Ground state of 27 particles with the Yukawa repulsion exp(−2r)/r on an open cylinder

27 identical classical particles lie on the cylinder ρ = 1, 0 ≤ z ≤ 2 (ρ is the distance from the z axis). Each of the 351 pairs adds v = exp(−2r)/r, with r the straight-line distance. Enclose the lowest energy E₀ over all configurations.

Bounds are rounded outwards (lower ones down, upper ones up). Gaps come from the printed bounds.

The tangent in r² at r = 2.04 gives v ≥ 0.029339 − 0.0050585r² (rounded outwards). All points lie in a ball of squared radius 2, so Σ_pairs r² ≤ 1458, and E₀ ≥ 2.9. A regular 27-gon at ρ = 1 has the distances 0.232, 0.461, 0.684, 0.898, 1.099, 1.286, 1.455, 1.604, 1.732, 1.836, 1.916, 1.97, 1.997. Unrounded, they give v = 2.71, 0.862, 0.372, 0.185, 0.101, 0.0595, 0.0375, 0.0252, 0.0181, 0.0138, 0.0113, 0.00988, 0.00924, so E₀ ≤ 120.

The best of 600 numerical descents (point group C2), with its particles grouped by place on the meridian, and with distances and energies from the unrounded positions:
particles | ρ | z | azimuths φ (°) | nearest r | Σv within
9 | 1 | 0 | 0 39 80 119 159 199 238 279 319 | 0.67 to 0.68 | 4.1414
9 | 1 | 0.78 to 1.22 | 17 55 95 139 184 224 262 300 339 | 0.77 to 0.79 | 3.2286
9 | 1 | 2 | 41 80 120 159 198 239 279 320 359 | 0.67 to 0.68 | 4.1414
Pairs between rows add 3.5565 (1 with 2), 0.3295 (1 with 3), 3.5565 (2 with 3). The total, verified and rounded up, gives E₀ ≤ 18.954.

Let K(x, x′) = Σ_m K_m(s, s′) cos m(φ − φ′), s being the place on the meridian. If each K_m is a positive semidefinite form in a few functions of s, then Σ_ij K, with i = j included, is a sum of squares. Subtracting it and sharing the one-body terms among the pairs gives E₀ ≥ 351 min [v − 2K(x, x′) + W(x) + W(x′)] with W = −K(x, x)/26. With functions adapted to the trial configuration above, a semidefinite program picks K at sampled positions, and the minimum is then bounded rigorously on small cells that cover all positions. Its dual, the relaxed optimum, is a pair distribution that no configuration need have. The table gives its (uncertified) particle count and mean z in zones cut midway between the rows above. Gaps are relative to 27a|v′(a)| = 24.4, with a = 0.675 the median nearest distance.
functions for m = 0, 1, … | relaxed optimum | lower bound | gap | seconds
4 3 2 1 | 11.03 at ≈0, 4.96 at 1, 11.01 at 2 | 10.28 | 36% | 4.4
5 4 4 3 2 | 9.97 at ≈0, 7.02 at 1, 10.01 at 2 | 15.72 | 13% | 4.7
7 5 5 5 4 4 3 1 | 8.75 at ≈0, 9.49 at 1, 8.76 at 2 | 18.460 | 2.0% | 4.8
9 8 8 7 7 7 6 5 4 3 1 | 8.51 at ≈0, 9.99 at 1, 8.5 at 2 | 18.859 | 0.39% | 10
11 10 9 9 9 9 8 8 7 6 5 4 3 | 8.59 at ≈0, 9.83 at 1, 8.58 at 2 | 18.876 | 0.32% | 15

A harmonic costs nothing on a thin ring where its own sum vanishes. On the trial's first row of 9, the unrounded angles give Σ_ij cos m(φ − φ′) = 0.003, 0.0007, 0.0009, 0.03, 0.04, 0.005, 0.01, 0.18, 80.23, 0.27, 0.03, 0.01 for m = 1 to 12. Of the best kernel's gap of 0.078 (with shares from unrounded values), 19% is the trial's Σ_ij K, led by m = 3 (5%) and m = 0 (3%). Passing from sampled positions to whole cells loses 23%, and the rest is pairs above the minimum.

The number n of particles with 0.375 < z < 1.625 is 9 in the trial and 9.83 in the best kernel's relaxed optimum. Once n is fixed, pairs with two, one or no particles there can have separate minima. For n = 9 a new kernel gives 36 × 0.041906 + 162 × 0.054629 + 153 × 0.055749 ≥ 18.888. One more kernel is made for n = 0 to 8 together and one for n = 10 to 27 together (54 s in all), and each n takes the best bound from any kernel, the earlier ones included:
n | E, at least
0 to 6 | 19.526
7 | 19.295
8 | 19.053
9 | 18.888
10 | 18.886
11 | 18.909
12 | 18.931
13 | 18.953
14 to 27 | 18.975
Bounds above 18.954 rule out all but n = 9 to 13 for a ground state. In all, 18.886 ≤ E₀ ≤ 18.954, a gap of 0.28% against the tangent's 66%.